Ising diamond chain, with J₁, J₂, J₃, J₄ and h

Each cell of an infinite diamond chain has spins a, b and c, each ±1. A prime marks a spin of the previous cell. The energy is the sum over cells of w = J₁bc + J₂(ab + ac′) + J₃(ac + ab′) + J₄aa′b′c′ − h(a + b + c). Bound the least energy per cell, E₀, over all sequences, for (J₁, J₂, J₃, J₄, h) = (1, 2, 2, 2, 11), (−1, −2, 2, 2, 1) and (5, 1, 3, −5, 7).

A sequence is a walk v → v′ on 8 states, the last cell, and w(x) is the cost of appending x. For any function u, u(v′) − u(v) telescopes, so E₀ ≥ min [w + u(v′) − u(v)] over all steps. Any cycle's mean cost is an upper bound, and the best u reaches the minimum mean cycle.

For (1, 2, 2, 2, 11), no step is cheaper than appending +++ to −−−, so E₀ ≥ 1 − 2 − 33 = −34. Let fₖ(v) = min [w + fₖ₋₁(v′)], with f₀ = 0, be the least cost of k steps from v.

v | w(+++) | w(++−) | w(+−+) | w(+−−) | w(−++) | w(−+−) | w(−−+) | w(−−−) | f₁ | f₂ | f₃ | f₄
+++ | −22 | −6 | −6 | 14 | −20 | 4 | 4 | 32 | −22 | −46 | −68 | −92
++− | −30 | −14 | −14 | 6 | −12 | 12 | 12 | 40 | −30 | −52 | −76 | −98
+−+ | −30 | −14 | −14 | 6 | −12 | 12 | 12 | 40 | −30 | −52 | −76 | −98
+−− | −30 | −14 | −14 | 6 | −12 | 12 | 12 | 40 | −30 | −52 | −76 | −98
−++ | −26 | −10 | −10 | 10 | −16 | 8 | 8 | 36 | −26 | −48 | −72 | −94
−+− | −26 | −10 | −10 | 10 | −16 | 8 | 8 | 36 | −26 | −48 | −72 | −94
−−+ | −26 | −10 | −10 | 10 | −16 | 8 | 8 | 36 | −26 | −48 | −72 | −94
−−− | −34 | −18 | −18 | 2 | −8 | 16 | 16 | 44 | −34 | −56 | −80 | −102

Cutting the walk into free pieces of k steps gives E₀ ≥ min fₖ/k = −34, −28, −80/3, −51/2. Karp's algorithm finds the cycle (+++ −++), which gives E₀ ≤ −23, leaving gaps of 16%, 7.5%, 5.5%, 3.7%. Gaps are relative to the full range of the energy per cell, from the minimum to the maximum mean cycle, 67. Take u = min [fₖ + 23k] over k = 0 to 4. Then no excess Δ = w + u(v′) − u(v) + 23 is negative:

v | u | Δ(+++) | Δ(++−) | Δ(+−+) | Δ(+−−) | Δ(−++) | Δ(−+−) | Δ(−−+) | Δ(−−−)
+++ | 0 | 1 | 10 | 10 | 30 | 0 | 24 | 24 | 44
++− | −7 | 0 | 9 | 9 | 29 | 15 | 39 | 39 | 59
+−+ | −7 | 0 | 9 | 9 | 29 | 15 | 39 | 39 | 59
+−− | −7 | 0 | 9 | 9 | 29 | 15 | 39 | 39 | 59
−++ | −3 | 0 | 9 | 9 | 29 | 7 | 31 | 31 | 51
−+− | −3 | 0 | 9 | 9 | 29 | 7 | 31 | 31 | 51
−−+ | −3 | 0 | 9 | 9 | 29 | 7 | 31 | 31 | 51
−−− | −11 | 0 | 9 | 9 | 29 | 23 | 47 | 47 | 67

Δ vanishes along −++ → +++ → −++, which repeats (+++ −++), so E₀ = J₁ − J₄ − 2h = −23. No other cycle ties. A cheapest fault, …(+++ −++) +++ +++ −++ (+++ −++)…, pays 1 on +++ → +++. Now vary h ≥ 0 alone. As E₀ is concave, certificates at the crossings and limits (not shown) prove the whole table.

a ground state | E₀ | range
(−++) | −5 − h | 0 ≤ h ≤ 4
(+++ −++) | −1 − 2h | 4 ≤ h ≤ 12
(+++) | 11 − 3h | h ≥ 12

For (−1, −2, 2, 2, 1), no step is cheaper than appending +++ to +−+, so E₀ ≥ −1 − 4 − 2 − 3 = −10.

v | w(+++) | w(++−) | w(+−+) | w(+−−) | w(−++) | w(−+−) | w(−−+) | w(−−−) | f₁ | f₂ | f₃ | f₄
+++ | −2 | −2 | 6 | 2 | −4 | 4 | −4 | 0 | −4 | −10 | −14 | −20
++− | −2 | −2 | 6 | 2 | −4 | 4 | −4 | 0 | −4 | −10 | −14 | −20
+−+ | −10 | −10 | −2 | −6 | 4 | 12 | 4 | 8 | −10 | −14 | −20 | −24
+−− | −2 | −2 | 6 | 2 | −4 | 4 | −4 | 0 | −4 | −10 | −14 | −20
−++ | −6 | −6 | 2 | −2 | 0 | 8 | 0 | 4 | −6 | −10 | −16 | −20
−+− | 2 | 2 | 10 | 6 | −8 | 0 | −8 | −4 | −8 | −14 | −18 | −24
−−+ | −6 | −6 | 2 | −2 | 0 | 8 | 0 | 4 | −6 | −10 | −16 | −20
−−− | −6 | −6 | 2 | −2 | 0 | 8 | 0 | 4 | −6 | −10 | −16 | −20

So E₀ ≥ min fₖ/k = −10, −7, −20/3, −6. Karp's algorithm finds the cycle (+++ −++), which gives E₀ ≤ −5, leaving gaps of 31%, 13%, 10%, 6.3%. Gaps are relative to the full range, 16. Take u = min [fₖ + 5k] over k = 0 to 4. Then no excess Δ = w + u(v′) − u(v) + 5 is negative:

v | u | Δ(+++) | Δ(++−) | Δ(+−+) | Δ(+−−) | Δ(−++) | Δ(−+−) | Δ(−−+) | Δ(−−−)
+++ | 0 | 3 | 3 | 6 | 7 | 0 | 5 | 0 | 4
++− | 0 | 3 | 3 | 6 | 7 | 0 | 5 | 0 | 4
+−+ | −5 | 0 | 0 | 3 | 4 | 13 | 18 | 13 | 17
+−− | 0 | 3 | 3 | 6 | 7 | 0 | 5 | 0 | 4
−++ | −1 | 0 | 0 | 3 | 4 | 5 | 10 | 5 | 9
−+− | −4 | 11 | 11 | 14 | 15 | 0 | 5 | 0 | 4
−−+ | −1 | 0 | 0 | 3 | 4 | 5 | 10 | 5 | 9
−−− | −1 | 0 | 0 | 3 | 4 | 5 | 10 | 5 | 9

Δ vanishes along −++ → +++ → −++, which repeats (+++ −++), so E₀ = J₁ − J₄ − 2h = −5. Other cycles, such as (+++ −−+), (++− −++) and (++− −−+), have no excess either. In all, 8 steps on 4 states lie on such cycles. The largest eigenvalue of their adjacency matrix is 2, whose logarithm, 0.693, is the residual entropy per cell. Now vary h ≥ 0 alone.

a ground state | E₀ | range
(++− −−+) | −5 | 0 ≤ h ≤ 1
(+++ −++) | −3 − 2h | 1 ≤ h ≤ 4
(+++) | 1 − 3h | h ≥ 4

For (5, 1, 3, −5, 7), no step is cheaper than appending ++− to +−−, so E₀ ≥ −5 − 6 − 5 − 7 = −23.

v | w(+++) | w(++−) | w(+−+) | w(+−−) | w(−++) | w(−+−) | w(−−+) | w(−−−) | f₁ | f₂ | f₃ | f₄
+++ | −13 | −15 | −11 | 7 | −5 | 5 | 1 | 31 | −15 | −28 | −43 | −58
++− | −5 | −7 | −3 | 15 | −13 | −3 | −7 | 23 | −13 | −28 | −43 | −58
+−+ | −9 | −11 | −7 | 11 | −9 | 1 | −3 | 27 | −11 | −24 | −39 | −54
+−− | −21 | −23 | −19 | −1 | 3 | 13 | 9 | 39 | −23 | −36 | −51 | −66
−++ | −3 | −5 | −1 | 17 | −15 | −5 | −9 | 21 | −15 | −30 | −45 | −60
−+− | −15 | −17 | −13 | 5 | −3 | 7 | 3 | 33 | −17 | −30 | −45 | −60
−−+ | −19 | −21 | −17 | 1 | 1 | 11 | 7 | 37 | −21 | −34 | −49 | −64
−−− | −11 | −13 | −9 | 9 | −7 | 3 | −1 | 29 | −13 | −26 | −41 | −56

So E₀ ≥ min fₖ/k = −23, −18, −17, −33/2. Karp's algorithm finds the cycle (−++), which gives E₀ ≤ −15, leaving gaps of 18%, 6.8%, 4.5%, 3.4%. Gaps are relative to the full range, 44. Take u = min [fₖ + 15k] over k = 0 to 4. Then no excess Δ = w + u(v′) − u(v) + 15 is negative:

v | u | Δ(+++) | Δ(++−) | Δ(+−+) | Δ(+−−) | Δ(−++) | Δ(−+−) | Δ(−−+) | Δ(−−−)
+++ | 0 | 2 | 0 | 4 | 14 | 10 | 18 | 10 | 46
++− | 0 | 10 | 8 | 12 | 22 | 2 | 10 | 2 | 38
+−+ | 0 | 6 | 4 | 8 | 18 | 6 | 14 | 6 | 42
+−− | −8 | 2 | 0 | 4 | 14 | 26 | 34 | 26 | 62
−++ | 0 | 12 | 10 | 14 | 24 | 0 | 8 | 0 | 36
−+− | −2 | 2 | 0 | 4 | 14 | 14 | 22 | 14 | 50
−−+ | −6 | 2 | 0 | 4 | 14 | 22 | 30 | 22 | 58
−−− | 0 | 4 | 2 | 6 | 16 | 8 | 16 | 8 | 44

Δ vanishes along −++ → −++, which repeats (−++), so E₀ = J₁ − 2J₂ − 2J₃ + J₄ − h = −15. No other cycle ties. A cheapest fault, …(−++) −−+ ++− −++ (−++)…, pays 2 on ++− → −++. Now vary h ≥ 0 alone.

a ground state | E₀ | range
(++− −−+) | −14 | 0 ≤ h ≤ 6
(−++) | −8 − h | 6 ≤ h ≤ 8
(+++) | 8 − 3h | h ≥ 8